The low levels of an electron and 5 charges in a centred square

Nucleus 1 (charge 6) is at (0,0,0); nuclei 2–5 (charge 0.25) are at height z = 0, 3 from the z axis, at azimuths 0°, 90°, 180° and 270°. They are held fixed. An electron in ℝ³, at distances r₁, …, r₅ from them, has H = −½Δ − 6/r₁ − 0.25/r₂ − 0.25/r₃ − 0.25/r₄ − 0.25/r₅ in atomic units. Which levels lie below −2, and in what order?

Bounds are rounded outwards (lower ones down, upper ones up). Gaps come from the printed bounds.

The point group D₄h makes the sites within {2–5} equivalent. Its 10 symmetry sectors are named here by a function that belongs to each, about the centroid, (s) being the invariant one and φ the azimuth; (x,y) and (xz) are 2-fold. The second level of (s) is called 2(s). One s orbital on each of the 5 sites spans 2×(s), (x,y) and (x²−y²), and the 15 p orbitals span (s), 3×(x,y), 2×(z), (xy), (xz), (x²−y²), (z(x²−y²)) and (sin 4φ).

Charge 6 alone has shells at −18, −9/2 and −2, and the others add −0.333 at its site. First-order perturbation theory within each shell is uncertified, and its states, described in brackets, needn't resemble the true ones. Matched to each sector's levels by rank, it puts 1(s) (1s) near −18.33, 1(x,y) (2p) near −4.836, 2(s) (2s) near −4.833, 1(z) (2p) near −4.827, 1(x²−y²) (3d) near −2.363, 3(s) (mostly 3s) near −2.353, 2(x,y) (3p) near −2.345, 1(xy) (3d) near −2.337, 1(xz) (3d) near −2.319, 2(z) (3p) near −2.297 and 4(s) (mostly 3d) near −2.295.

By Birman–Schwinger, the levels below −(2)²/2 are as many as the eigenvalues above 2 of Σ ZᵢPᵢₙ/n, where Zᵢ is site i's charge and Pᵢₙ projects on its shell n of Sturmians (hydrogen orbitals with exponent 2) in the inner product of −½Δ + 2. Past shell N, replacing 1/n by 0 can only lower that count, and by 1/(N+1) only raise it. The larger count is finite once 7/(N+1) < 2, from N = 3 on. Interval arithmetic gives these numbers of levels in each sector, and of states in all:
N | (s) | (x,y) | (z) | (xy) | (xz) | (x²−y²) | others | states | time
2 | ≥2 | ≥1 | ≥1 | ≥0 | ≥0 | ≥0 | ≥0 | ≥5 | 30 ms
3 | 4 | 2 | 2 | 1 | 1 | 1 | 0 | 14 | 0.1 s
So exactly 14 states, not counting spin, lie below −2.

Moving the exponent from 2 until a count changes encloses each level E.
level | N=4 (0.3 s) | N=8 (0.4 s) | N=16 (7.7 s) | functions | last gap/(−E)
1(s) | [−19.3, −17.9] | [−18.68, −18.00] | [−18.42, −18.21] | 584 | 1%
2(s) | [−5.14, −4.56] | [−4.95, −4.77] | [−4.871, −4.797] | 584 | 2%
3(s) | [−2.51, −2.17] | [−2.399, −2.324] | [−2.370, −2.346] | 584 | 1%
4(s) | [−2.43, −2.05] | [−2.322, −2.259] | [−2.305, −2.286] | 584 | 0.8%
1(x,y) | [−5.13, −4.53] | [−4.9, −4.7] | [−4.844, −4.818] | 1020 | 0.5%
2(x,y) | [−2.50, −2.18] | [−2.40, −2.28] | [−2.356, −2.333] | 1020 | 1%
1(z) | [−5.13, −4.50] | [−4.89, −4.69] | [−4.835, −4.808] | 492 | 0.6%
2(z) | [−2.46, −2.12] | [−2.35, −2.23] | [−2.306, −2.282] | 492 | 1%
1(xy) | [−2.46, −2.14] | [−2.350, −2.291] | [−2.3381, −2.3345] | 472 | 0.2%
1(xz) | [−2.45, −2.09] | [−2.332, −2.274] | [−2.3199, −2.3163] | 848 | 0.2%
1(x²−y²) | [−2.49, −2.14] | [−2.377, −2.322] | [−2.3657, −2.3624] | 544 | 0.1%
Of 47 pairs of levels in different sectors, these columns order 24, 24 and 40. N = 16 proves 1(s) < (2(s), 1(x,y), 1(z), not fully ordered) < (3(s), 1(x²−y²), 2(x,y), 1(xy), not fully ordered) < 1(xz) < (2(z), 4(s), overlapping).

The counts are also what Lehmann's method needs. If (H−λ)(H+2) is negative on the span of m independent trial functions of a sector, the top m of its counted levels lie above λ. With Ritz's upper bounds, even-tempered s, p, d and f Gaussians of that symmetry give
1(s) in [−18.33394, −18.33330], 2(s) in [−4.83404, −4.83334], 3(s) in [−2.3590, −2.3553] and 4(s) in [−2.2996, −2.2958] (118 functions, 8.3 s);
1(x,y) in [−4.83677, −4.83638] and 2(x,y) in [−2.3502, −2.3481] (130 functions, 15 s);
1(z) in [−4.82757, −4.82712] and 2(z) in [−2.3011, −2.2976] (51 functions, 5.1 s);
1(xy) in [−2.3400, −2.3372] (41 functions, 4.6 s);
1(x²−y²) in [−2.3670, −2.3648] (84 functions, 7.6 s).
Taking the better of each pair of bounds, 1(s) < 1(x,y) < 2(s) < 1(z) < 1(x²−y²) < 3(s) < 2(x,y) < 1(xy) < 1(xz) < (2(z), 4(s), overlapping).

The first excitation, to 1(x,y), costs between 13.4 and 13.5. Among the pairs of levels in different sectors that the first-order estimate orders, these bounds confirm 46 and reverse none.

With all lengths times 0.5, N = 16 gives 1(s) in [−18.697, −18.620], 1(x,y) in [−5.1867, −5.1818], 2(s) in [−5.177, −5.139], 1(z) in [−5.1200, −5.1149], 1(x²−y²) in [−2.68681, −2.68631], 3(s) in [−2.5730, −2.5666], 2(x,y) in [−2.5347, −2.5283], 1(xy) in [−2.57522, −2.57480], 1(xz) in [−2.52858, −2.52816], 2(z) in [−2.4506, −2.4444] and 4(s) in [−2.461, −2.439]. So on the way 3(s) crosses 1(xy) and 2(x,y) crosses 1(xy).